A correlation in the Ising antiferromagnet on a three-dimensional net with coordination 3 and 5

The infinite net has sites A, B, C and D in each cell (x,y,z). The bonds are A–B, A–B(1,0,0), A–C, A–D(0,1,0), A–D(0,0,−1), B–D, C–D, C–D(1,0,0) and their translates, where a bare letter means cell 0. Each site has a spin + or −, and δᵢⱼ is 1 for equal spins and 0 otherwise. The Boltzmann weight has a factor (2/3)^δᵢⱼ for each bond. Up to a shift of the energy's zero, that is H = −ΣJσᵢσⱼ with βJ = −0.203. Bound ⟨δᵢⱼ⟩ on sites A and C, averaged over the lattice's symmetries, in any periodic Gibbs state.

Bounds are rounded outwards (lower ones down, upper ones up), and the gaps between them come from the printed numbers.

Averaging over lattice symmetries and reversing all spins keeps a state Gibbs. In a Gibbs state any finite set of free sites has Boltzmann probabilities given its boundary (the Dobrushin–Lanford–Ruelle equations), but the boundary's distribution is unknown. So any quantity's average lies between its least and greatest conditional mean, and terms that average to zero by symmetry may be added to it first. The tables give these conditional means, with one boundary state for each distinct row of means, and in each ⟨X⟩ is the wanted average.

Let site 0 = B be free, with the boundary 1 = A, 2 = A(−1,0,0), 3 = D. Take X = δ₀₃.
boundary | odds +:− | X
+++ | 8:27 | 8/35
++− | 2:3 | 3/5
+−+ | 2:3 | 2/5
X is least at +++, so ⟨X⟩ ≥ 8/35. X is greatest at ++−, so ⟨X⟩ ≤ 3/5.

Let sites 0 = A and 1 = C be free, with the boundary 2 = B, 3 = B(1,0,0), 4 = D(0,1,0), 5 = D(0,0,−1), 6 = D, 7 = D(1,0,0). Take X = δ₀₁, Y = (δ₂₆ + δ₃₇)/2, V = (δ₀₂ + δ₀₃)/2 and W = (δ₁₆ + δ₁₇)/2. By symmetry ⟨X⟩ = ⟨Y⟩ and ⟨V⟩ = ⟨W⟩.
boundary | odds ++:+−:−+:−− | X | Y | V | W | X + (3/22)(X − Y) + (1/22)(V − W) | X + (3/19)(X − Y) − (1/26)(V − W)
++++++ | 64:216:486:729 | 61/115 | 1 | 56/299 | 110/299 | 0.458 | 0.46324
+++++− | 32:48:243:162 | 2/5 | 1/2 | 16/97 | 1/2 | 0.371 | 0.397
++++−− | 96:64:729:216 | 24/85 | 0 | 32/221 | 56/221 | 768/2431 | 0.331
+++−++ | 16:54:54:81 | 97/205 | 1 | 14/41 | 14/41 | 0.401 | 0.390
+++−+− | 8:12:27:18 | 2/5 | 1/2 | 4/13 | 1/2 | 0.378 | 0.392
+++−−− | 24:16:81:24 | 48/145 | 0 | 8/29 | 8/29 | 0.376 | 0.383
++−−++ | 8:27:12:18 | 2/5 | 1 | 7/13 | 4/13 | 0.329 | 0.296
++−−+− | 2:3:3:2 | 2/5 | 1/2 | 1/2 | 1/2 | 0.386 | 0.384
++−−−− | 18:12:27:8 | 2/5 | 0 | 6/13 | 4/13 | 0.462 | 0.457
+−++++ | 16:54:54:81 | 97/205 | 1/2 | 1/2 | 14/41 | 0.477 | 0.463
+−+++− | 8:12:27:18 | 2/5 | 1 | 1/2 | 1/2 | 0.318 | 0.305
+−++−+ | 8:12:27:18 | 2/5 | 0 | 1/2 | 1/2 | 0.455 | 0.463
+−++−− | 24:16:81:24 | 48/145 | 1/2 | 1/2 | 8/29 | 0.318 | 0.296
+−+−++ | 8:27:12:18 | 2/5 | 1/2 | 1/2 | 4/13 | 0.395 | 0.377
X + (3/22)(X − Y) + (1/22)(V − W) is least at ++++−−, so ⟨X⟩ ≥ 768/2431. X + (3/19)(X − Y) − (1/26)(V − W) is greatest at ++++++, so ⟨X⟩ ≤ 0.4633.

Let sites 0 = A, 1 = B and 2 = C be free, with the boundary 3 = B(1,0,0), 4 = D(0,1,0), 5 = D(0,0,−1), 6 = A(−1,0,0), 7 = D, 8 = D(1,0,0). Take X = δ₀₂, Y = (δ₁₇ + δ₃₈)/2, V = δ₀₁ and W = δ₂₇. By symmetry ⟨X⟩ = ⟨Y⟩ and ⟨V⟩ = ⟨W⟩.
boundary | X | Y | V | W | X + (2/15)(X − Y) + (3/14)(V − W) | X + (3/19)(X − Y) − (1/7)(V − W)
++++++ | 0.4933 | 0.6754 | 0.4933 | 0.3507 | 0.500 | 0.444
+++++− | 2/5 | 97/545 | 55/109 | 299/545 | 0.420 | 0.441
++++−+ | 2/5 | 253/350 | 2/5 | 78/175 | 0.347 | 0.356
++++−− | 24/79 | 87/395 | 2/5 | 104/395 | 0.344 | 0.297
+++−++ | 55/109 | 422/545 | 2/5 | 194/545 | 0.478 | 0.4557
+++−+− | 2/5 | 97/350 | 2/5 | 97/175 | 0.383 | 0.441
+++−−+ | 2/5 | 499/790 | 24/79 | 174/395 | 0.340 | 0.383
+++−−− | 264/895 | 116/895 | 264/895 | 232/895 | 0.32468 | 0.316
++−+++ | 218/515 | 0.659 | 218/515 | 164/515 | 0.414 | 0.371
++−++− | 2/5 | 13/80 | 7/16 | 41/80 | 0.416 | 0.448
++−+−+ | 2/5 | 37/50 | 2/5 | 12/25 | 0.338 | 0.358
++−+−− | 4/11 | 13/55 | 2/5 | 16/55 | 0.404 | 0.368
++−−++ | 7/16 | 121/160 | 2/5 | 13/40 | 0.411 | 0.376
++−−+− | 2/5 | 13/50 | 2/5 | 13/25 | 0.393 | 0.439
++−−−+ | 2/5 | 71/110 | 4/11 | 26/55 | 0.344 | 0.377
++−−−− | 128/365 | 52/365 | 128/365 | 104/365 | 0.393 | 0.374
+−−+++ | 128/365 | 469/730 | 128/365 | 104/365 | 0.326 | 0.295
+−−++− | 2/5 | 8/55 | 4/11 | 26/55 | 0.411 | 3334/7315
+−−+−+ | 2/5 | 19/25 | 2/5 | 13/25 | 0.326 | 0.360
+−−+−− | 7/16 | 41/160 | 2/5 | 13/40 | 0.478 | 0.455
+−−−++ | 4/11 | 81/110 | 2/5 | 16/55 | 0.337 | 0.289
+−−−+− | 2/5 | 6/25 | 2/5 | 12/25 | 0.404 | 0.437
+−−−−+ | 2/5 | 53/80 | 7/16 | 41/80 | 0.349 | 0.369
+−−−−− | 218/515 | 82/515 | 218/515 | 164/515 | 0.481 | 0.450
X + (2/15)(X − Y) + (3/14)(V − W) is least at +++−−−, so ⟨X⟩ ≥ 0.3246. X + (3/19)(X − Y) − (1/7)(V − W) is greatest at +−−++−, so ⟨X⟩ ≤ 3334/7315.

Using every such identity gives a linear program for the boundary states' probabilities. Each row below adds one set of free sites, which replaces any that it contains. Gaps are relative to |⟨δᵢⱼ⟩ − 1/2|, the distance from random states, which is 0.110 at the last row's midpoint.
region added | unknowns | ⟨δᵢⱼ⟩ ≥ | ⟨δᵢⱼ⟩ ≤ | gap | time
each single site | 12 | 0.228 | 0.600 | 338% | 0.01 s
A, C | 16 | 0.316 | 0.464 | 135% | <0.01 s
A, B | 40 | 0.326 | 0.454 | 116% | 0.02 s
D(0,0,−1), A | 88 | 0.334 | 0.446 | 102% | 0.03 s
A, B, C | 72 | 0.337 | 0.444 | 97% | 0.03 s
A, B, B(1,0,0) | 102 | 0.337 | 0.444 | 97% | 0.04 s
A, B, C, B(1,0,0) | 64 | 0.337 | 0.444 | 97% | 0.02 s
A, B, C, D, B(1,0,0) | 128 | 0.367 | 0.413 | 42% | 0.06 s
C(−1,0,0), A, B, C, D, B(1,0,0) | 96 | 0.368 | 0.412 | 40% | 0.05 s
A, B, C, A(1,0,0), B(1,0,0), C(1,0,0), B(2,0,0) | 184 | 0.370 | 0.411 | 37% | 0.3 s

In row 9, the range is [0.330, 0.450] from one region and its own symmetries alone, the same with identities between single sites and [0.368, 0.412] with those between pairs. The largest shifts, in total variation, that each neighbour alone can cause in a site's distribution sum to as much as 5×1/5 = 1.00, so Dobrushin's criterion does not apply. With the weight (2/3)^(δᵢⱼ) changed to w^(δᵢⱼ), row 9 gives [0.047, 0.400] at w = 1/3, [0.198, 0.386] at w = 1/2, [0.439, 0.447] at w = 4/5 and [0.465, 0.468] at w = 7/8.